A particle in a nonomino with one partition

· · · A
B C D E
F G H ·
I · · ·

A to I are unit squares. A wall of zero thickness stands between B and C. Bound the lowest eigenvalue λ of the continuum −∇² in the lettered region, with ψ = 0 on its walls. Then bound the probabilities of some well-occupied squares.

Bounds, including those on probabilities, are rounded outwards (lower ones down, upper ones up). Gaps and the probabilities' ranges come from the printed bounds.

Enlarging the region lowers λ, so the enclosing 4×4 box gives λ ≥ π²(1/16 + 1/16) ≥ 1.233. Rounding it into a disc of the same area 9 also lowers it (Faber–Krahn), so λ ≥ 2.4048²π/9 ≥ 2.018. Along a wall-to-wall chord of length ℓ, the kinetic energy is at least π²/ℓ² per unit probability. Summed over the axis-parallel chords through a point, 1/ℓ² is 1/9 + 1/9 = 2/9 in F; 1/9 + 1/4 = 13/36 in C, D, E, G and H; 1/9 + 1 = 10/9 in B and I; 1/4 + 1 = 5/4 in A. So λ ≥ 2π²/9 ≥ 2.193.

The inscribed 2×2 rectangle CDGH gives λ ≤ π²/2 ≤ 4.935. A better trial state mixes the normalized ground states of three rectangles, each extended by zero: u₁ on CDGH (2×2, level 4.935), u₂ on CDE (3×1, level 10.97) and u₃ on FGH (3×1, level 10.97). Where they overlap, (∫uᵢuⱼ, ∫∇uᵢ·∇uⱼ) is (0.486, 1.74) for u₁u₂ and u₁u₃. These are rounded to the safe side, and ψ = 10u₁ + u₂ + u₃ has ∫ψ² ≥ 121.44 and ∫|∇ψ|² ≤ 585.04, so λ ≤ 4.818.

Hersch's method gives each shared edge its own number p, and adds p∫ψ² over that edge to the energy on one side and −p∫ψ² on the other, which changes nothing in total. Each square then separates into intervals with these Robin coefficients at their ends (∞ at walls), and λ is at least the lowest square's level. The table gives each interval's two coefficients and its ground state, with rounded constants and coordinates measured within the square, and adds up the exact levels, each rounded down.

square | x ends: ground state | y ends: ground state | level ≥
A | (∞, ∞): sin(πx) | (−2.4, ∞): sinh(2.36(1−y)) | 9.86 − 5.56 = 4.30
B | (∞, ∞): sin(πx) | (−2.4, ∞): sinh(2.36(1−y)) | 9.86 − 5.56 = 4.30
C | (∞, 0.1): sin(1.63x) | (−0.5, ∞): sin(1.17(1−y)) | 2.66 + 1.35 = 4.01
D | (−0.1, 1.4): sin(0.892(1−x) + 0.57) | (0.4, ∞): sin(1.79(1−y)) | 0.79 + 3.20 = 3.99
E | (−1.4, ∞): sinh(1.14(1−x)) | (∞, 2.4): sin(2.36y) | −1.31 + 5.58 = 4.27
F | (∞, −0.8): sin(0.759x) | (2.4, 2.4): cos(1.84y − 0.92) | 0.57 + 3.36 = 3.93
G | (0.8, 0): cos(0.791(1−x)) | (∞, 0.5): sin(1.84y) | 0.62 + 3.37 = 3.99
H | (0, ∞): cos(πx/2) | (∞, −0.4): sin(1.26y) | 2.46 + 1.59 = 4.05
I | (∞, ∞): sin(πx) | (∞, −2.4): sinh(2.36y) | 9.86 − 5.56 = 4.30

Hence λ ≥ 3.93, set by F. Subdividing tightens this. Each row below uses the optimal p on its grid for the lower bound, and Rayleigh–Ritz with piecewise biquadratic functions for the upper one. Graded parts grow as 1:3:5:… from both ends.

parts per side | numbers p | functions | lower | upper | gap/upper | time
1 | 9 | 19 | 4.02 | 4.54 | 11% | 5 ms
2 equal | 54 | 109 | 4.20 | 4.47 | 6.0% | 10 ms
4 equal | 252 | 505 | 4.30 | 4.44 | 3.2% | 30 ms
8 equal | 1080 | 2161 | 4.364 | 4.428 | 1.4% | 90 ms
8 graded | 1080 | 2161 | 4.391 | 4.420 | 0.66% | 0.1 s
16 graded | 4464 | 8929 | 4.4093 | 4.4180 | 0.20% | 0.4 s

The certificate's 3.93 closes 78% of the gap between the chords' 2.193 and the upper bound 4.4180.

Add a potential ±v where the ground state has probability P. As a trial state it gives λ(±v) ≤ λ ± vP, so with λ ≤ 4.4180, Hersch's lower bounds on λ(+v) and λ(−v) confine P.

place | v | λ(+v) ≥ | λ(−v) ≥ | proved range of P | best trial state
G | 1 | 4.6608 | 4.1043 | 24.2% to 31.4% | 27.6%
D | 1 | 4.6350 | 4.1297 | 21.7% to 28.9% | 25.2%
C | 1 | 4.6074 | 4.1729 | 18.9% to 24.6% | 21.7%
H | 1 | 4.6013 | 4.1783 | 18.3% to 24.0% | 21.2%